Gap of a frustration-free condensate with 4 modes

N bosons with annihilators a, b, c, d have the Hamiltonian H/N, where H = B₁†B₁ + 2B₂†B₂ + 2B₃†B₃ + 2B₄†B₄ + 2B₅†B₅ and
B₁ = ab − ac
B₂ = ab − c²
B₃ = ad − bd
B₄ = ad − cd
B₅ = b² − c²
Bound the least nonzero level Δ as N → ∞.

All bounds are rounded outwards (lower ones down, upper ones up). The percentage width comes from the printed bounds.

H is a sum of positive terms hᵢⱼ, one for each pair of particles. On monomials in the creation operators it acts by differentiation, and is an integer matrix. It conserves n(d). Two particles: H = [[3,−1,0,−4], [−1,1,0,0], [0,0,4,−4], [−2,0,−4,8]] on ab,ac,b²,c²; H = [[4,−2,−2], [−2,2,0], [−2,0,2]] on ad,bd,cd; and H = 0 on any other pair. So a pair term has norm at most 11.207.

Upper bounds. A condensate φ on which every B vanishes has zero energy. Move one boson to an eigenvector of the weighted sum of ∇B∇Bᵀ/|φ|². That state is an eigenstate of H/N up to an error of order 1/√N, so each nonzero eigenvalue x is at least Δ. A search for condensates with low x gave these examples. By amplitudes a:b:c:d,
1:0:0:0 has [[0,0,0,0], [0,3,−1,0], [0,−1,1,0], [0,0,0,4]], x(x − 4)(x² − 4x + 2) = 0, so Δ ≤ 2 − √2 ≤ 0.5858.
0:0:0:1 has [[4,−2,−2,0], [−2,2,0,0], [−2,0,2,0], [0,0,0,0]], x²(x − 2)(x − 6) = 0, so Δ ≤ 2.
1:1:1:0 has [[2,2,−4,0], [2,11,−13,0], [−4,−13,17,0], [0,0,0,0]]/3, x²(x² − 10x + 6) = 0, so Δ ≤ 5 − √19 ≤ 0.6412.
6:6:6:1 has [[76,70,−146,0], [70,398,−468,0], [−146,−468,614,0], [0,0,0,0]]/109, x²(11881x² − 118592x + 76044) = 0, so Δ ≤ 0.6888.
1:1:1:1 has [[6,0,−6,0], [0,13,−13,0], [−6,−13,19,0], [0,0,0,0]]/4, x²(8x² − 76x + 117) = 0, so Δ ≤ (19 − √127)/4 ≤ 1.933.
1:1:1:2 has [[18,−6,−12,0], [−6,19,−13,0], [−12,−13,25,0], [0,0,0,0]]/7, x²(49x² − 434x + 918) = 0, so Δ ≤ (31 − √43)/7 ≤ 3.492.

Lower bounds. H² sums products of pair terms that coincide (≥ 0), share one particle (T) or are disjoint (R ≥ 0). If T + tR ≥ κH for n particles and some fixed t, averaging over the n-subsets of N particles gives T + tR(n − 3)/(N − 3) ≥ κH(N − 2)/(n − 2). For large N the left side is at most H², so Δ ≥ κ/(n − 2). For n = 3, κ is the least generalized eigenvalue away from the zero mode. On the classes of connected states on which H acts:
a²b,a²c,ab²,abc,ac²,b³,b²c,bc²,c³: H = [[6,−2,0,0,−4,0,0,0,0], [−2,2,0,0,0,0,0,0,0], [0,0,10,−1,−4,0,0,−4,0], [0,0,−2,4,−2,0,0,0,−12], [−4,0,−4,−1,10,0,0,0,0], [0,0,0,0,0,12,0,−4,0], [0,0,0,0,0,0,4,0,−12], [0,0,−4,0,0,−12,0,8,0], [0,0,0,−2,0,0,−4,0,24]], T = [[20,−8,0,4,−20,0,0,0,0], [−8,4,0,0,4,0,0,0,0], [0,0,66,−6,−30,0,0,−28,12], [8,0,−12,24,−12,0,32,4,−204], [−20,4,−30,−6,42,0,0,16,0], [0,0,0,0,0,96,0,−32,0], [0,0,0,16,0,0,32,0,−192], [0,0,−28,2,16,−96,0,40,0], [0,0,4,−34,0,0,−64,0,384]], (κ − 8)(5κ⁷ − 136κ⁶ + 1018κ⁵ − 1728κ⁴ − 4452κ³ + 7408κ² + 5592κ − 960) = 0, κ = −1.714
a²d,abd,acd,b²d,bcd,c²d: H = [[8,−2,−2,0,0,0], [−4,9,−1,−4,−2,−4], [−4,−1,7,0,−2,−4], [0,−2,0,8,0,−4], [0,−2,−2,0,4,0], [0,−2,−2,−4,0,12]], T = [[32,−20,−16,8,8,16], [−40,60,4,−44,−12,−20], [−32,4,36,20,−8,−52], [8,−22,10,40,0,−24], [16,−12,−8,0,8,8], [16,−10,−26,−24,4,72]], 21κ⁵ − 430κ⁴ + 3038κ³ − 8680κ² + 9492κ − 2552 = 0, κ = 0.3900
ad²,bd²,cd²: H = [[8,−4,−4], [−4,4,0], [−4,0,4]], T = [[48,−24,−24], [−24,16,8], [−24,8,16]], (κ − 2)(κ − 6) = 0, κ = 2
That proves nothing.
For n = 4, t = 1, κ is the least generalized eigenvalue away from the zero mode. On the classes of connected states on which H acts:
the 14 states connected to a³b: κ = −0.5055
the 10 states connected to a³d: κ = 1.380
a²d²,abd²,acd²,b²d²,bcd²,c²d²: H = [[16,−4,−4,0,0,0], [−8,15,−1,−8,−4,−4], [−8,−1,13,0,−4,−8], [0,−4,0,12,0,−4], [0,−4,−4,0,8,0], [0,−2,−4,−4,0,16]], T + R = [[224,−96,−88,32,32,48], [−192,232,32,−168,−64,−40], [−176,32,184,40,−56,−184], [32,−84,20,128,8,−48], [64,−64,−56,16,64,32], [48,−20,−92,−48,16,192]], 25κ⁵ − 1330κ⁴ + 26252κ³ − 239104κ² + 1010896κ − 1599168 = 0, κ = 4.454
ad³,bd³,cd³: H = [[12,−6,−6], [−6,6,0], [−6,0,6]], T + R = [[144,−72,−72], [−72,48,24], [−72,24,48]], (κ − 4)(κ − 12) = 0, κ = 4
That proves nothing.

Lower bounds on Δ as n grows. Knabe's version uses only the n-particle gap ε and the pair term's norm, and the other columns are κ/(n − 2):
n | largest matrix | gap ε of H ≥ | Knabe (ε − 11.207)/(n − 2) | t = 0 | t = 1 | t = 100 | seconds
3 | 9 | 0.9786 | none | fails (≈ −1.7) | fails (≈ −1.7) | fails (≈ −1.7) | 0.02
4 | 14 | 1.326 | none | fails (≈ −0.58) | fails (≈ −0.25) | 0.178 | 0.03
5 | 20 | 1.615 | none | fails (≈ −0.24) | fails (≈ −0.047) | 0.488 | 0.05
7 | 35 | 2.325 | none | fails (≈ −0.081) | 0.121 | 0.557 | 0.07
10 | 65 | 3.738 | none | 0.00629 | 0.253 | 0.5774 | 0.1
15 | 135 | 6.686 | none | 0.0614 | 0.379 | 0.5814 | 0.4
25 | 350 | 12.59 | 0.0601 | 0.0998 | 0.460 | 0.5834 | 3

So 0.5834 ≤ Δ ≤ 0.5858, a width of 0.41% of the upper bound. A worst state (uncertified) at n = 25, t = 100 has mean composition 96:1:3:≈0%, against 100:0:0:0% for the best condensate above.